Stability against breakup of p p μ⁺ K⁻ K⁻

Five point charges move in continuous three-dimensional space, with H = Σ pᵢ²/2mᵢ + Σᵢ<ⱼ qᵢqⱼ/rᵢⱼ and ħ = 1. Particles 1 to 5 are p, p, K⁻, K⁻, μ⁺, with charges +1, +1, −1, −1, +1 and masses 8.88, 8.88, 4.672, 4.672, 1 in muon masses, so that energies are in muonic hartree. Only Coulomb forces act, and nothing decays. E is the bottom of the spectrum, at zero total momentum, with identical particles symmetric in space. Labels such as 13 name groups of particles. Is there a bound state, and by how much?

All bounds are rounded outwards (lower ones down, upper ones up). Percentages come from the printed numbers and, except the first trial function's, are rounded down.

By the HVZ theorem the continuum starts at the lowest breakup into two fragments. A trial energy proves binding only against lower bounds on those. A fragment with no attraction counts as 0, and a pair with attraction −g/r and ν = 1/mᵢ + 1/mⱼ has −g²/(2ν). Triples are bounded below by a verified local energy (Barta) or by their pairs, and quadruples by a splitting into triples or by H₂'s clamped-nuclei curve. Upper bounds come from Gaussians or from their own breakups. Rounded outwards:
13 (p K⁻), 14, 23, 24: g = 1, ν = 1/8.88 + 1/4.672, energy [−1.530673, −1.530672]
35 (K⁻ μ⁺), 45: g = 1, ν = 1/4.672 + 1, energy [−0.411848, −0.411847]
123 (p p K⁻), 124: [−1.629700, −1.618009], at least 5.7% below its pair 13
134 (p K⁻ K⁻), 234: [−1.611440, −1.599751], at least 4.5% below its pair 13
135 (p K⁻ μ⁺), 145, 235, 245: [−1.533640, −1.530672], not shown to be below its pair 13
345 (K⁻ K⁻ μ⁺): [−0.446475, −0.444718], at least 7.9% below its pair 35
1234 (p p K⁻ K⁻): [−3.490676, −3.172853]
1235 (p p K⁻ μ⁺), 1245: [−1.755871, −1.618009]
1345 (p K⁻ K⁻ μ⁺), 2345: [−2.262337, −2.016494]

The breakups, up to symmetry, are:
fragments | their charges | energy
1234 + 5 | 0, +1 | [−3.490676, −3.172853]
135 + 24 | +1, 0 | [−3.064313, −3.061344]
123 + 45 | +1, 0 | [−2.041548, −2.029856]
1345 + 2 | 0, +1 | [−2.262337, −2.016494]
1235 + 4 | +2, −1 | [−1.755871, −1.618009]
134 + 25 | −1, +2 | [−1.611440, −1.599751]
345 + 12 | −1, +2 | [−0.446475, −0.444718]
125 + 34 | +3, −2 | 0
The lowest is 1234 + 5.

A first trial function is exp(−Σ aᵢⱼrᵢⱼ²), with a₁₃ = a₁₄ = a₂₃ = a₂₄ = 1.1, a₃₅ = a₄₅ = 0.0013 and the rest zero. Its kinetic energy is (3/2)Σaν ≈ (3/2)(4 × 1.1 × 0.3267 + 2 × 0.0013 × 1.214) ≈ 2.16. Each ⟨1/r⟩ is √(8/(πΩ)), where Ω is the pair's resistance in a network of conductances aᵢⱼ: Ω₁₂ = 0.9091, Ω₁₃ = Ω₁₄ = Ω₂₃ = Ω₂₄ = 0.6817, Ω₁₅ = Ω₂₅ = 385.1, Ω₃₄ = 0.9086, Ω₃₅ = Ω₄₅ = 384.8. The potential energy is 1.674 − 4 × 1.933 + 2 × 0.08132 + 1.674 − 2 × 0.08135 ≈ −4.38. The total, about −2.22, is 36% short of −3.490676.

Sums of such Gaussians, symmetrized and with every aᵢⱼ locally optimized as a random search adds terms, under a growing cap on their widths, give in ball arithmetic the upper bounds U. Margins are relative, and rounded down.
Gaussians | U | margin below −3.490676 | below −3.172853 (no proof) | seconds
1 | −2.7995 | −19.9% | −11.8% | 0.1
4 | −3.0875 | −11.6% | −2.70% | 0.5
12 | −3.1607 | −9.46% | −0.384% | 1.6
35 | −3.171511 | −9.15% | −0.0423% | 3.5
100 | −3.172764 | −9.11% | −0.00281% | 9.3
300 | −3.172855 | −9.11% | 6.30×10⁻⁵% | 43

The best U is 2.0×10⁻⁶ below the fragments' own upper bound, but two upper bounds prove nothing. Binding stays unproved until 1234 + 5 can be shown to lie above −3.172855. A separate splitting of H into triples gives E ≥ −3.986, so the binding energy is at most 0.814.

In the last trial state (⟨1/r⟩ is rounded so as to raise the energy, and ⟨r⟩ is uncertified):
pairs | qᵢqⱼ | ⟨1/r⟩ | ⟨r⟩ | ⟨r⟩ of the pair alone
12 | +1 | 1.4144 | 0.919 | –
13, 14, 23, 24 | −1 | 2.2811 | 0.712 | 0.490
15, 25 | +1 | 0.0073611 | 173 | –
34 | +1 | 1.3647 | 0.973 | –
35, 45 | −1 | 0.0073610 | 173 | 1.82